A lower bound worked in full for triplet isodiazene (H₂NN) with N1–N2 at 1.9 Å, (4e, 4o)

The model geometry, chosen for the triplet, is Cs, with these bond lengths in Å: N1–N2 1.33; N1–H1, N1–H2 1.02. Angles: H1–N1–H2 111°, H1–N1–N2 114°. From there N1–N2 is set to 1.9 Å, the pieces moving rigidly. H is the Coulomb Hamiltonian of 4 electrons in the 4 natural orbitals of a ³A″ CASSCF/def2-SVP solution, with 6 inner orbitals (5 a′, 1 a″) kept full.

Orbitals (Cs labels; main atomic weights):
1 (a′): σ(N1–N2); N2 2p 49%, N1 2p 48%
2 (a′), 3 (a″): N2 2p
4 (a′): σ*(N1–N2); N2 2p 48%, N1 2p 42%

With E_pq = Σ_σ a†_pσ a_qσ, and leaving out the constant energy of the nuclei and inner orbitals, H = Σ h_pq E_pq + ½ Σ (pq|rs)(E_pq E_rs − δ_qr E_ps). The integrals below, rounded to whole millihartrees (mEh), define this finite model, whose lower bounds say nothing about the continuum. Those not related to them by permutation symmetry are zero.
h₁₁ = −1875, h₂₂ = −2036, h₃₃ = −2045, h₄₄ = −1678, h₁₂ = −16, h₁₄ = 323, h₂₄ = −11
(11|11) = 518, (22|22) = 705, (33|33) = 708, (44|44) = 583, (11|22) = 456, (11|33) = 455, (11|44) = 539, (22|33) = 635, (22|44) = 497, (33|44) = 495
(12|12) = 18, (13|13) = 18, (14|14) = 203, (23|23) = 36, (24|24) = 23, (34|34) = 23
(11|12) = −1, (11|14) = 5, (12|14) = −8, (12|22) = 8, (12|24) = −18, (12|33) = 7, (12|44) = −2, (13|23) = 1, (13|34) = −18, (14|22) = −175, (14|24) = −5, (14|33) = −178, (14|44) = −8, (22|24) = 8, (23|34) = 1, (24|33) = 7, (24|44) = 2

Enclose its lowest triplet energy E by a trial state and a certificate short enough to check.

Energy bounds are rounded outwards (lower ones down, upper ones up), and floors on eigenvalues and the certificate's constant are rounded down. Gaps come from the printed energies.

The determinant Φ with occupations |2110⟩ and parallel open spins has E₀ = 2h₁₁ + h₂₂ + h₃₃ + (11|11) + 2(11|22) + 2(11|33) + (22|33) − (12|12) − (13|13) − (23|23) = −4928. These orthogonal functions have its spin:
E₄₁²Φ/2, with coupling to Φ (14|14) = 203, lies −2h₁₁ + 2h₄₄ − (11|11) + (44|44) − 2(11|22) − 2(11|33) + 2(22|44) + 2(33|44) + (12|12) + (13|13) − (24|24) − (34|34) = 611 above it
E₄₂E₂₁Φ, with squared norm 2 and coupling to Φ h₁₄ + (11|14) + (12|24) + (14|22) + (14|33) = −43
E₃₁E₄₃Φ, with squared norm 2 and coupling to Φ −h₁₄ − (11|14) + (12|24) + 2(13|34) − (14|22) − (14|33) = −29
On Φ and these, H − E₀ has the lower triangle [0; 203, 611; −43, 16, 472; −29, 56, −198, 452]. The coefficients 1, −0.31, 0.12, 0.12 give E ≤ −4928 − 82.1765/1.1537 ≤ −4999.22. Full CI, which is numerically exact, gives E ≤ −4999.500, so the correlation energy E₀ − E is 71.500 mEh.

On 4 electrons, H is a sum over pairs of K = (h + h′)/3 + v, where h and h′ act on the pair's two electrons and v is their repulsion. A triplet has on average 2 singlet and 4 triplet pairs. Each costs at least K's lowest eigenvalue for its spin (the D condition). The normalized pair 11 has 2×(−1875)/3 + 518 = −732.0, and 12 has (−1875 − 2036)/3 + 456 ± 18. Here are K's blocks, as rounded lower triangles, each with a floor on its eigenvalues that was proved by exact elimination.
Singlet 11, 12, 14, 22, 24, 33, 44: [−732.0; −9.0, −829.7; 159.3, −11.7, −442.3; 18.0, 3.8, −25.5, −652.3; −11.3, −85.3, −12.3, 6.1, −718.0; 18.0, 1.4, −25.5, 36.0, 1.4, −655.3; 203.0, −7.1, 140.9, 23.0, −2.4, 23.0, −535.7] ≥ −880.2
Singlet 13, 23, 34: [−833.7; 2.7, −689.3; −88.3, 4.3, −723.0] ≥ −882.7
Triplet 12, 14, 24: [−865.7; 4.3, −848.3; 49.3, −2.3, −764.0] ≥ −886.4
Triplet 13, 23, 34: [−869.7; 0.7, −761.3; 52.3, −2.3, −769.0] ≥ −892.0
So E ≥ −2×882.7 − 4×892.0 = −5333.4, a gap of 467% of the correlation energy.

Holes give the Q condition. The full shell has the Fock elements F₁₁ = −1875 + 518 + 2×456 − 18 + 2×455 − 18 + 2×539 − 203 = 1304, F₂₂ = −2036 + 705 + 2×456 − 18 + 2×635 − 36 + 2×497 − 23 = 1768, F₃₃ = −2045 + 708 + 2×455 − 18 + 2×635 − 36 + 2×495 − 23 = 1756, F₄₄ = −1678 + 583 + 2×539 − 203 + 2×497 − 23 + 2×495 − 23 = 1718, F₁₂ = 5, F₁₄ = −350 and F₂₄ = 20, and the energy tr(h + F) = −1088. Its 4 holes have −F for h and the same repulsion, and form 2 singlet and 4 triplet pairs.
Singlet 11, 12, 14, 22, 24, 33, 44: [−351.3; −3.8, −550.0; 172.1, −14.7, −265.3; 18.0, 9.0, −25.5, −473.7; −11.3, −76.3, −8.7, 1.9, −642.0; 18.0, 1.4, −25.5, 36.0, 1.4, −462.7; 203.0, −7.1, 153.7, 23.0, −6.6, 23.0, −562.3] ≥ −693.4
Singlet 13, 23, 34: [−547.0; 6.3, −503.7; −79.3, 1.3, −640.0] ≥ −685.6
Triplet 12, 14, 24: [−586.0; 1.3, −671.3; 40.3, 1.3, −688.0] ≥ −702.1
Triplet 13, 23, 34: [−583.0; 4.3, −575.7; 43.3, 0.7, −686.0] ≥ −701.9
So E ≥ −1088 − 2×693.4 − 4×702.1 = −5283.2, a gap of 397%.

Subtracting squares first does better. Let γ_pq = ⟨E_pq⟩ and Γ_pq,rs = Σ_στ ⟨a†_pσ a†_qτ a_sτ a_rσ⟩ = Γ_qp,sr = Γ_rs,pq in a real state, so that ⟨H⟩ = Σ h_pq γ_pq + ½ Σ (pr|qs) Γ_pq,rs. ‖B‖² is ⟨B†B⟩ summed over any spin components, P†_pq = a†_p↑a†_q↓ + a†_q↑a†_p↓ (one term if p = q), and σ_pq = a†_p σ a_q with Pauli's matrices.
s₁ = ‖P†₁₄ + 0.99P†₁₁ + 0.34P†₄₄ − 0.05P†₁₂‖² = 3.1007 − 1.9826γ₁₁ − 0.0025γ₂₂ − 1.1156γ₄₄ + 0.099γ₁₂ − 2.66γ₁₄ + 0.1γ₂₄ + 0.49005Γ₁₁,₁₁ + 0.0025Γ₁₂,₁₂ + 0.0025Γ₁₂,₂₁ + Γ₁₄,₁₄ + Γ₁₄,₄₁ + 0.0578Γ₄₄,₄₄ − 0.099Γ₁₁,₁₂ + 1.98Γ₁₁,₁₄ + 0.3366Γ₁₁,₄₄ − 0.1Γ₁₂,₁₄ − 0.1Γ₁₂,₄₁ − 0.034Γ₁₂,₄₄ + 0.68Γ₁₄,₄₄
s₂ = ‖σ₁₄ − 0.3σ₄₁ + 0.15σ₂₂ + 0.09σ₃₃‖² = 0.27γ₁₁ + 0.0675γ₂₂ + 0.0243γ₃₃ + 3γ₄₄ − 2.18Γ₁₄,₁₄ − 1.09Γ₁₄,₄₁ − 0.0675Γ₂₂,₂₂ − 0.027Γ₂₃,₂₃ − 0.054Γ₂₃,₃₂ − 0.0243Γ₃₃,₃₃ + 1.8Γ₁₁,₄₄ − 0.42Γ₁₂,₂₄ − 0.21Γ₁₂,₄₂ − 0.252Γ₁₃,₃₄ − 0.126Γ₁₃,₄₃
s₃ = ‖E₃₃ − 0.97E₄₄ − 0.94E₁₁ + 0.88E₂₂‖² = 0.8836γ₁₁ + 0.7744γ₂₂ + γ₃₃ + 0.9409γ₄₄ + 0.8836Γ₁₁,₁₁ − 1.6544Γ₁₂,₁₂ − 1.88Γ₁₃,₁₃ + 1.8236Γ₁₄,₁₄ + 0.7744Γ₂₂,₂₂ + 1.76Γ₂₃,₂₃ − 1.7072Γ₂₄,₂₄ + Γ₃₃,₃₃ − 1.94Γ₃₄,₃₄ + 0.9409Γ₄₄,₄₄
s₄ = ‖P†₃₃ + 0.16P†₁₁‖² = 1.0256 − 0.0256γ₁₁ − γ₃₃ + 0.0128Γ₁₁,₁₁ + 0.5Γ₃₃,₃₃ + 0.16Γ₁₁,₃₃
s₅ = ‖P†₂₂ + 0.18P†₁₁‖² = 1.0324 − 0.0324γ₁₁ − γ₂₂ + 0.0162Γ₁₁,₁₁ + 0.5Γ₂₂,₂₂ + 0.18Γ₁₁,₂₂
s₆ = ‖P†₁₃ + 0.74P†₂₃ − 0.49P†₃₄‖² = 3.5754 − γ₁₁ − 0.5476γ₂₂ − 1.7877γ₃₃ − 0.2401γ₄₄ − 1.48γ₁₂ + 0.98γ₁₄ + 0.7252γ₂₄ + Γ₁₃,₁₃ + Γ₁₃,₃₁ + 0.5476Γ₂₃,₂₃ + 0.5476Γ₂₃,₃₂ + 0.2401Γ₃₄,₃₄ + 0.2401Γ₃₄,₄₃ + 1.48Γ₁₃,₂₃ + 1.48Γ₁₃,₃₂ − 0.98Γ₁₃,₃₄ − 0.98Γ₁₃,₄₃ − 0.7252Γ₂₃,₃₄ − 0.7252Γ₂₃,₄₃
s₇ = ‖P†₁₂ + 0.19P†₁₄ − 0.11P†₁₁ − 0.08P†₄₄‖² = 2.0907 − 1.0482γ₁₁ − γ₂₂ − 0.0425γ₄₄ + 0.22γ₁₂ + 0.0722γ₁₄ − 0.38γ₂₄ + 0.00605Γ₁₁,₁₁ + Γ₁₂,₁₂ + Γ₁₂,₂₁ + 0.0361Γ₁₄,₁₄ + 0.0361Γ₁₄,₄₁ + 0.0032Γ₄₄,₄₄ − 0.22Γ₁₁,₁₂ − 0.0418Γ₁₁,₁₄ + 0.0088Γ₁₁,₄₄ + 0.38Γ₁₂,₁₄ + 0.38Γ₁₂,₄₁ − 0.16Γ₁₂,₄₄ − 0.0304Γ₁₄,₄₄
s₈ = ‖σ₁₄ − 0.34σ₄₁ + 0.2σ₂₁‖² = 0.4668γ₁₁ + 3γ₄₄ − 0.08Γ₁₂,₁₂ − 0.04Γ₁₂,₂₁ − 2.2312Γ₁₄,₁₄ − 1.1156Γ₁₄,₄₁ − 1.2Γ₁₁,₂₄ + 2.04Γ₁₁,₄₄ + 0.272Γ₁₂,₁₄ + 0.136Γ₁₂,₄₁

In ⟨H⟩ − 130s₁ − 55s₂ − 11s₃ − 53.3s₄ − 48.5s₅ − 7.2s₆ − 9s₇ − 5.4s₈, these coefficients change:
constant: −3.1007×130 − 1.0256×53.3 − 1.0324×48.5 − 3.5754×7.2 − 2.0907×9 ≥ −552.39
γ₁₁: −1875 + 1.9826×130 − 0.27×55 − 0.8836×11 + 0.0256×53.3 + 0.0324×48.5 + 7.2 + 1.0482×9 − 0.4668×5.4 ≈ −1624.78
γ₂₂: −2036 + 0.0025×130 − 0.0675×55 − 0.7744×11 + 48.5 + 0.5476×7.2 + 9 ≈ −1986.46
γ₃₃: −2045 − 0.0243×55 − 11 + 53.3 + 1.7877×7.2 ≈ −1991.17
γ₄₄: −1678 + 1.1156×130 − 3×55 − 0.9409×11 + 0.2401×7.2 + 0.0425×9 − 3×5.4 ≈ −1722.41
γ₁₂: −32 − 0.099×130 + 1.48×7.2 − 0.22×9 ≈ −36.19
γ₁₄: 646 + 2.66×130 − 0.98×7.2 − 0.0722×9 ≈ 984.09
γ₂₄: −22 − 0.1×130 − 0.7252×7.2 + 0.38×9 ≈ −36.8
Γ₁₁,₁₁: 259 − 0.49005×130 − 0.8836×11 − 0.0128×53.3 − 0.0162×48.5 − 0.00605×9 ≈ 184.05
Γ₁₂,₁₂: 456 − 0.0025×130 + 1.6544×11 − 9 + 0.08×5.4 ≈ 465.31
Γ₁₂,₂₁: 18 − 0.0025×130 − 9 + 0.04×5.4 ≈ 8.89
Γ₁₃,₁₃: 455 + 1.88×11 − 7.2 = 468.48
Γ₁₃,₃₁: 18 − 7.2 = 10.8
Γ₁₄,₁₄: 539 − 130 + 2.18×55 − 1.8236×11 − 0.0361×9 + 2.2312×5.4 ≈ 520.56
Γ₁₄,₄₁: 203 − 130 + 1.09×55 − 0.0361×9 + 1.1156×5.4 ≈ 138.65
Γ₂₂,₂₂: 352.5 + 0.0675×55 − 0.7744×11 − 0.5×48.5 ≈ 323.44
Γ₂₃,₂₃: 635 + 0.027×55 − 1.76×11 − 0.5476×7.2 ≈ 613.18
Γ₂₃,₃₂: 36 + 0.054×55 − 0.5476×7.2 ≈ 35.03
Γ₂₄,₂₄: 497 + 1.7072×11 ≈ 515.78
Γ₃₃,₃₃: 354 + 0.0243×55 − 11 − 0.5×53.3 ≈ 317.69
Γ₃₄,₃₄: 495 + 1.94×11 − 0.2401×7.2 ≈ 514.61
Γ₃₄,₄₃: 23 − 0.2401×7.2 ≈ 21.27
Γ₄₄,₄₄: 291.5 − 0.0578×130 − 0.9409×11 − 0.0032×9 ≈ 273.61
Γ₁₁,₁₂: −2 + 0.099×130 + 0.22×9 = 12.85
Γ₁₁,₁₄: 10 − 1.98×130 + 0.0418×9 ≈ −247.02
Γ₁₁,₂₂: 18 − 0.18×48.5 = 9.27
Γ₁₁,₂₄: −16 + 1.2×5.4 = −9.52
Γ₁₁,₃₃: 18 − 0.16×53.3 ≈ 9.47
Γ₁₁,₄₄: 203 − 0.3366×130 − 1.8×55 − 0.0088×9 − 2.04×5.4 ≈ 49.15
Γ₁₂,₁₄: 0.1×130 − 0.38×9 − 0.272×5.4 ≈ 8.11
Γ₁₂,₂₄: −36 + 0.42×55 = −12.9
Γ₁₂,₄₁: −16 + 0.1×130 − 0.38×9 − 0.136×5.4 ≈ −7.15
Γ₁₂,₄₂: −350 + 0.21×55 = −338.45
Γ₁₂,₄₄: −10 + 0.034×130 + 0.16×9 = −4.14
Γ₁₃,₂₃: 14 − 1.48×7.2 ≈ 3.34
Γ₁₃,₃₂: 2 − 1.48×7.2 ≈ −8.66
Γ₁₃,₃₄: −36 + 0.252×55 + 0.98×7.2 ≈ −15.08
Γ₁₃,₄₃: −356 + 0.126×55 + 0.98×7.2 ≈ −342.01
Γ₁₄,₄₄: −16 − 0.68×130 + 0.0304×9 ≈ −104.13
Γ₂₃,₃₄: 2 + 0.7252×7.2 ≈ 7.22
Γ₂₃,₄₃: 14 + 0.7252×7.2 ≈ 19.22
Sharing each, unrounded, among its equal moments gives new integrals, and a new K.
Singlet 11, 12, 14, 22, 24, 33, 44: [−715.09; 0.56, −729.55; 57.28, −5.66, −456.52; 9.27, 2.78, −25.46, −677.42; −6.73, −11.66, −13.03, 2.64, −697.51; 9.47, 1.41, −25.46, 36.00, 1.41, −692.07; 49.15, −2.93, 158.32, 23.00, −5.85, 23.00, −601.06] ≥ −733.94
Singlet 13, 23, 34: [−726.04; −8.69, −677.67; −14.53, 7.09, −701.98] ≥ −733.32
Triplet 12, 14, 24: [−747.33; 1.50, −733.82; −1.24, −3.03, −743.51] ≥ −747.74
Triplet 13, 23, 34: [−747.64; −0.03, −747.72; −0.55, 0.13, −744.52] ≥ −747.74
So E ≥ −552.39 − 2×733.94 − 4×747.74 = −5011.23, a gap of 16%, and with the short trial state −5011.23 ≤ E ≤ −4999.22.

What each square buys, with the weights optimized afresh each time:
square | E ≥ with those up to it | E ≥ with all but it
s₁ | −5085.1 | −5285
s₂ | −5058.7 | −5040.2
s₃ | −5035.0 | −5051.9
s₄ | −5027.5 | −5030.2
s₅ | −5024.3 | −5025.5
s₆ | −5018.6 | −5020.4
s₇ | −5012.3 | −5018.1
s₈ | −5010.7 | −5012.3

A semidefinite program over all squares of aa, a†a† and a†a (DQG) certifies −5004.31 (a gap of 6.7%, in 0.03 s). Adding T1 and T2′, the sums of two squares of cubic operators whose three-electron terms cancel, gives −4999.501 (exact but for rounding).